Testing seven moments of four fermion modes

The c are fermion operators, and n = c†c. Does any state have these means?
  (a) ⟨n₁⟩ = 0.6, ⟨n₂⟩ = 0.7, ⟨n₄⟩ = 0.5, ⟨n₁n₂⟩ = 0.35, ⟨n₂n₃⟩ = 0.55, ⟨n₄c†₁c₂⟩ = −0.3, ⟨n₄c†₂c₃⟩ = 0.2
  (b) ⟨n₁⟩ = 0.1, ⟨n₂⟩ = 0.8, ⟨n₄⟩ = 0.5, ⟨n₁n₂⟩ = 0, ⟨n₂n₃⟩ = 0.4, ⟨n₄c†₁c₂⟩ = 0, ⟨n₄c†₂c₃⟩ = 0.2
  (c) ⟨n₁⟩ = 0.9, ⟨n₂⟩ = 0.3, ⟨n₄⟩ = 0.3, ⟨n₁n₂⟩ = 0.3, ⟨n₂n₃⟩ = 0.1, ⟨n₄c†₁c₂⟩ = 0.3, ⟨n₄c†₂c₃⟩ = −0.2
  (d) ⟨n₁⟩ = 0.3, ⟨n₂⟩ = 0.6, ⟨n₄⟩ = 0.7, ⟨n₁n₂⟩ = 0.15, ⟨n₂n₃⟩ = 0.1, ⟨n₄c†₁c₂⟩ = 0.3, ⟨n₄c†₂c₃⟩ = 0.35

(a) For A = x₁·c†₂c₁ + x₂·c†₃c₂ + x₃·n₄ with real x, every state has ⟨A†A⟩ = xᵀMx ≥ 0 (the G condition). Here Mᵢⱼ is the real part of ⟨Oᵢ†Oⱼ⟩, for the operators O in A. The given means are real, so the adjoint of each operator has the same mean:
  M₁₁ = ⟨n₁⟩ − ⟨n₁n₂⟩; M₁₂ = 0; M₁₃ = ⟨n₄c†₁c₂⟩
  M₂₂ = ⟨n₂⟩ − ⟨n₂n₃⟩; M₂₃ = ⟨n₄c†₂c₃⟩
  M₃₃ = ⟨n₄⟩
With the given numbers, M = [[0.25, 0, −0.3], [0, 0.15, 0.2], [−0.3, 0.2, 0.5]]. No principal 2 × 2 minor is negative. Completing squares,
  20xᵀMx = (1/3)(3x₂ + 4x₃)² + (1/5)(5x₁ − 6x₃)² − (38/15)x₃².

The squared forms are independent, so a negative coefficient makes xᵀMx negative for some x, and no state has these means. For example, A = n₄ + c†₂c₁ − c†₃c₂ demands ⟨n₁⟩ + ⟨n₂⟩ + ⟨n₄⟩ − ⟨n₁n₂⟩ − ⟨n₂n₃⟩ + 2⟨n₄c†₁c₂⟩ − 2⟨n₄c†₂c₃⟩ ≥ 0, but 0.6 + 0.7 + 0.5 − 0.35 − 0.55 + 2·(−0.3) − 2·0.2 = −0.1.

(b) With the given numbers, M = [[0.1, 0, 0], [0, 0.4, 0.2], [0, 0.2, 0.5]]. Completing squares,
  10xᵀMx = x₁² + (2x₂ + x₃)² + 4x₃².

No square has a negative coefficient, which proves nothing by itself. But the means are those of −|1010⟩ − 2|0110⟩ − 2|0101⟩ − |0011⟩ (created in the order of the modes), of squared norm 10.

(c) With the given numbers, M = [[0.6, 0, 0.3], [0, 0.2, −0.2], [0.3, −0.2, 0.3]]. Completing squares,
  10xᵀMx = 2(x₂ − x₃)² + (3x₁ + x₃)² − 3x₁².

No state has these means: A = −2n₄ + c†₂c₁ − 2c†₃c₂ demands ⟨n₁⟩ + 4⟨n₂⟩ + 4⟨n₄⟩ − ⟨n₁n₂⟩ − 4⟨n₂n₃⟩ − 4⟨n₄c†₁c₂⟩ + 8⟨n₄c†₂c₃⟩ ≥ 0, but 0.9 + 4·0.3 + 4·0.3 − 0.3 − 4·0.1 − 4·0.3 + 8·(−0.2) = −0.2.

(d) With the given numbers, M = [[0.15, 0, 0.3], [0, 0.5, 0.35], [0.3, 0.35, 0.7]]. Completing squares,
  20xᵀMx = 3(x₁ + 2x₃)² + (1/2)(7x₂ + 2x₃)² − (29/2)x₂².

No state has these means: A = −n₄ + 2c†₂c₁ + c†₃c₂ demands 4⟨n₁⟩ + ⟨n₂⟩ + ⟨n₄⟩ − 4⟨n₁n₂⟩ − ⟨n₂n₃⟩ − 4⟨n₄c†₁c₂⟩ − 2⟨n₄c†₂c₃⟩ ≥ 0, but 4·0.3 + 0.6 + 0.7 − 4·0.15 − 0.1 − 4·0.3 − 2·0.35 = −0.1.